Stark shift of 3-methoxypyridine at 20 kV/cm

Treat 3-methoxypyridine (SMILES COc1cccnc1), with the dihedral C(also bonded to H and N)–C–O–C near 0°, as a rigid rotor with principal axes a, b and c, ignoring nuclear spin and any torsion or inversion (whose tunnelling can average away a component of a real dipole). Its calculated dipole (B3LYP/def2-SVPD) is 1.57 D along the a axis and 1.04 D along the b axis. With no angular momentum about the field, a state is a function of the field's direction n = (x, y, z) in the frame (a, b, c). In GHz, with its rounded rotational constants, a coupling of 0.5034 per D·kV/cm and L = −i n×∇ on the unit sphere,

H = 5.14 L_x² + 1.59 L_y² + 1.22 L_z² − 15.8x − 10.5y.

Bound its lowest eigenvalue E, and how well 20 kV/cm orients the dipole. All claims are about this model, not about experiment.

Bounds, including derived ones and any figure marked "at least", are rounded outwards (lower ones down, upper ones up), and the field term's minimum is rounded down. Gaps and percentages come from the printed bounds.

The field term alone gives E ≥ −18.9708. To use the kinetic energy, take Barta's bound E ≥ min Hψ/ψ with ψ = exp(k·n). The linear part of this local energy is (2.81k_x − 15.8)x + (6.36k_y − 10.5)y, when k_z = 0, and the rest is −5.14(n×k)_x² − 1.59(n×k)_y² − 1.22(n×k)_z². Cancelling the linear part, with k ≈ (5.62, 1.65, 0), proves E ≥ −64.3, worse than before. The better choice k = (1.7, 0.8, 0) has

Hψ/ψ ≈ −11.023x − 5.412y − 0.781x² + 3.318xy − 3.526y² − 7.885z².

Add 7.89(x² + y² + z² − 1), which is zero, and complete the squares:

7.109(x + 0.2334y − 0.7753)² + 3.977(y − 0.357)² + 0.0053z² − 12.67.

Done in exact fractions, this gives E ≥ −12.67.

From above, k = (2.1, 0.95, 0) has |⟨n⟩| = coth 2|k| − 1/(2|k|) = 0.7832677, with |k| = 2.304886, and energy (0.7832677/2.304886)(1.405·2.1² + 3.18·0.95² − 15.8·2.1 − 10.5·0.95). Hence E ≤ −11.584.

For a convergent ladder, keep the spherical harmonics up to J, and within the rest replace the field term by its minimum, about −18.9708. That lowers H and leaves only shell J + 1 coupled; higher shells lie above 1.22(J + 2)(J + 3) − 18.9708. At J = 0 the coupled levels solve E = −15.8²/[3(−16.16 − E)] − 10.5²/[3(−12.61 − E)], the rest of shell 1 lies at −12.24, and the bound is the least of all these.

J | lower | Ritz (upper) | gap/|E| | time
0 | −22 | 0 | 189% | 5 ms
1 | −16.6 | −9.2 | 64% | 5 ms
2 | −12.25 | −11.29 | 8.3% | 6 ms
3 | −11.652 | −11.606 | 0.40% | 10 ms
4 | −11.6320 | −11.6305 | 0.013% | 7 ms
5 | −11.631516 | −11.631488 | 0.00024% | 10 ms
6 | −11.631509 | −11.631508 | 8.6×10⁻⁶% | 10 ms

So the exponentials miss E by 8.9% from below and 0.41% from above, and the ladder passes them at J = 2 and J = 3. Second-order perturbation theory, −(15.8²/2.81 + 10.5²/6.36)/3 = −35.4, is too low by at least 23. Harmonic libration about the field, with quanta 6.804 and 10.08, gives half their sum less 18.9708, or −10.53, too high by at least 1.1. Taken alone, the dipole along a gives [−9.8646, −9.8645] and the dipole along b gives [−4.1077, −4.1076]; their sum is too low by at least 2.3.

E is concave in the field, and its slope against the relative field is −√(15.8² + 10.5²)⟨cos⟩, for the angle between dipole and field. At 19.8 and 20.2 kV/cm it is at least −11.48422 and −11.77902, against at most −11.6315 midway. So (−11.48422 + 11.6315)/0.01 ≤ √(15.8² + 10.5²)⟨cos⟩ ≤ (−11.6315 + 11.77902)/0.01, and for 3-methoxypyridine ⟨cos⟩ lies in [0.7763, 0.7777]. The last Ritz state has ⟨n⟩ = (0.715, 0.328, 0), uncertified, for a dipole along (0.833, 0.553, 0). The next eigenvalue of this H, 2.81 above E without a field, lies in [−3.063699, −3.063684] by the last row's matrices, which is 8.56780 to 8.56783 above it.

Gaps and ratios use the printed bounds unless stated. Intermediate decimals and uncertified values are each rounded from full precision. The comparisons with E use the table's best bounds, which are tighter than the worked exponentials'.